Zero-point isotope shift between ¹²C¹⁹F⁻ and ¹³C¹⁹F⁻

The ³Σ⁻ state of ¹²C¹⁹F⁻, not rotating and with electron spin ignored, is modelled in cm⁻¹ on the whole line by

H = −9.16848 d²/dx² + V, V = 16420y² − 1400y³ + 2200y⁴ − 300y⁵, y = 1 − e⁻ˣ < 1.

Here x = 2(r − 1.458) for a bond length r in Å, and the reduced mass 7.3546 u gives the kinetic coefficient K = 9.16848. V was fitted to CCSD(T)/def2-TZVPPD energies from 1.24 to 1.89 Å (rms error 10 cm⁻¹ about its unrounded minimum) and made to keep a single well outside that range; the rounded numbers define H.

For ¹³C¹⁹F⁻ (reduced mass 7.71967 u) V is the same and K = 8.7349. With E(K) the lowest eigenvalue, bound Δ = E(9.16848) − E(8.7349), and the rms spread of r in ¹²C¹⁹F⁻. All claims are about this model, not about experiment.

Bounds, including derived ones and any figure marked "at least", are rounded outwards (lower ones down, upper ones up). Percentages of Δ come from the printed bounds, and ⟨V⟩ is the printed upper bound less the kinetic energy.

Sturm's theorem gives V ≥ 16212(y − 0.00027)² − 0.09, a Morse curve, so at each K used below

E(K) ≥ 0.99973√(16212K) − K/4 − 0.09.

This is 383.05 for ¹²C¹⁹F⁻ and 373.93 for ¹³C¹⁹F⁻. The state exp(−px − be⁻ˣ) has kinetic energy Kp/2. For ¹²C¹⁹F⁻, p = 41.93 and b = 42.5 give 192.2172 and ⟨V⟩ ≈ 194.1715, so E ≤ 386.3887, with energy variance 29.30. For ¹³C¹⁹F⁻, p = 43.03 and b = 43.6 give 187.9314 and ⟨V⟩ ≈ 189.2484, so E ≤ 377.1798, with energy variance 25.99. From V ≥ 16200y² − 2, the next levels are at least 1133.5 and 1106.8. Temple's inequality subtracts 29.30/747.11 and 25.99/729.62, leaving the lower bounds 386.3494 and 377.1440.

Subtracting gives 5.8 ≤ Δ ≤ 12.5 with the Morse bound. But H is linear in K, so E(K) is concave, and the slope Δ/0.43358 lies between those of chords reaching a distance h further out on either side, to fictitious masses. Errors in E are then multiplied by 0.43358/h, while curvature costs more as h grows. With h = 4, the Morse formula gives E(13.16848) ≥ 458.54 and E(4.7349) ≥ 275.71, so

(458.54 − 386.3887)/4 ≤ Δ/0.43358 ≤ (377.1798 − 275.71)/4, or 7.8 ≤ Δ ≤ 11.0.

The table repeats this with three grades of bound on E, each also calculated at the fictitious masses. The last multiplies the trial state by a sextic in y (5 ms per mass), which gives [386.3780084, 386.3780087] and [377.1696622, 377.1696624] for the two real ones.

Δ from | Morse | Temple | Temple, 7 functions
subtraction | [5.8, 12.5] | [9.169, 9.245] | [9.2083460, 9.2083465]
h = 4 | [7.8, 11.0] | [8.2, 10.8] | [8.2, 10.8]
h = 1 | [7.3, 11.0] | [8.84, 9.63] | [8.85, 9.61]
h = 0.3 | [4.1, 14.1] | [8.96, 9.46] | [9.02, 9.41]
h = 0.09 | [−8, 25] | [8.88, 9.52] | [9.07, 9.35]
h = 0.02 | [−64, 80] | [8.2, 10.2] | [9.09, 9.33]

With the Morse bound, chords at h = 4 narrow the width from 73% of Δ to 35%. With Temple's, subtraction (0.83% of Δ) beats the best chords (5.4%, at h = 0.3). With 7 functions, subtraction (5.4×10⁻⁶% of Δ) beats the best chords (2.6%, at h = 0.02). The table's best ends give 9.2083460 ≤ Δ ≤ 9.2083465 cm⁻¹. The harmonic rule √16420·(√9.16848 − √8.7349) = 9.2855 is too high by at least 0.077; less the Morse term 0.43358/4 it is 9.1771, too low by at least 0.031.

The slope dE/dK is ⟨−d²/dx²⟩. Chords to K = 9.16848 ± 0.009, with 11 functions, put it between 20.9764 and 20.9869, so Heisenberg's inequality gives Var x ≥ 1/(4·20.9869). In the other direction, the sum rule Σₙ(Eₙ − E₀)|x₀ₙ|² = 9.16848 gives Var x ≤ 9.16848/(E₁ − E₀). From V ≥ 16300(y − 0.001)² − 5, E₂ ≥ 1868, and Lehmann's method with 10 functions proves E₁ − E₀ ≥ 758.703. Dividing by the scale 2 Å⁻¹, the rms spread of r in ¹²C¹⁹F⁻ lies in [5.457, 5.497] pm. A grid solution has 5.477 pm, with 1.4% of the sum rule beyond n = 1 (both uncertified). The harmonic value 5.4348 pm is too low by at least 0.022 pm.

Gaps and ratios use the printed bounds unless stated. Intermediate decimals and uncertified values are each rounded from full precision.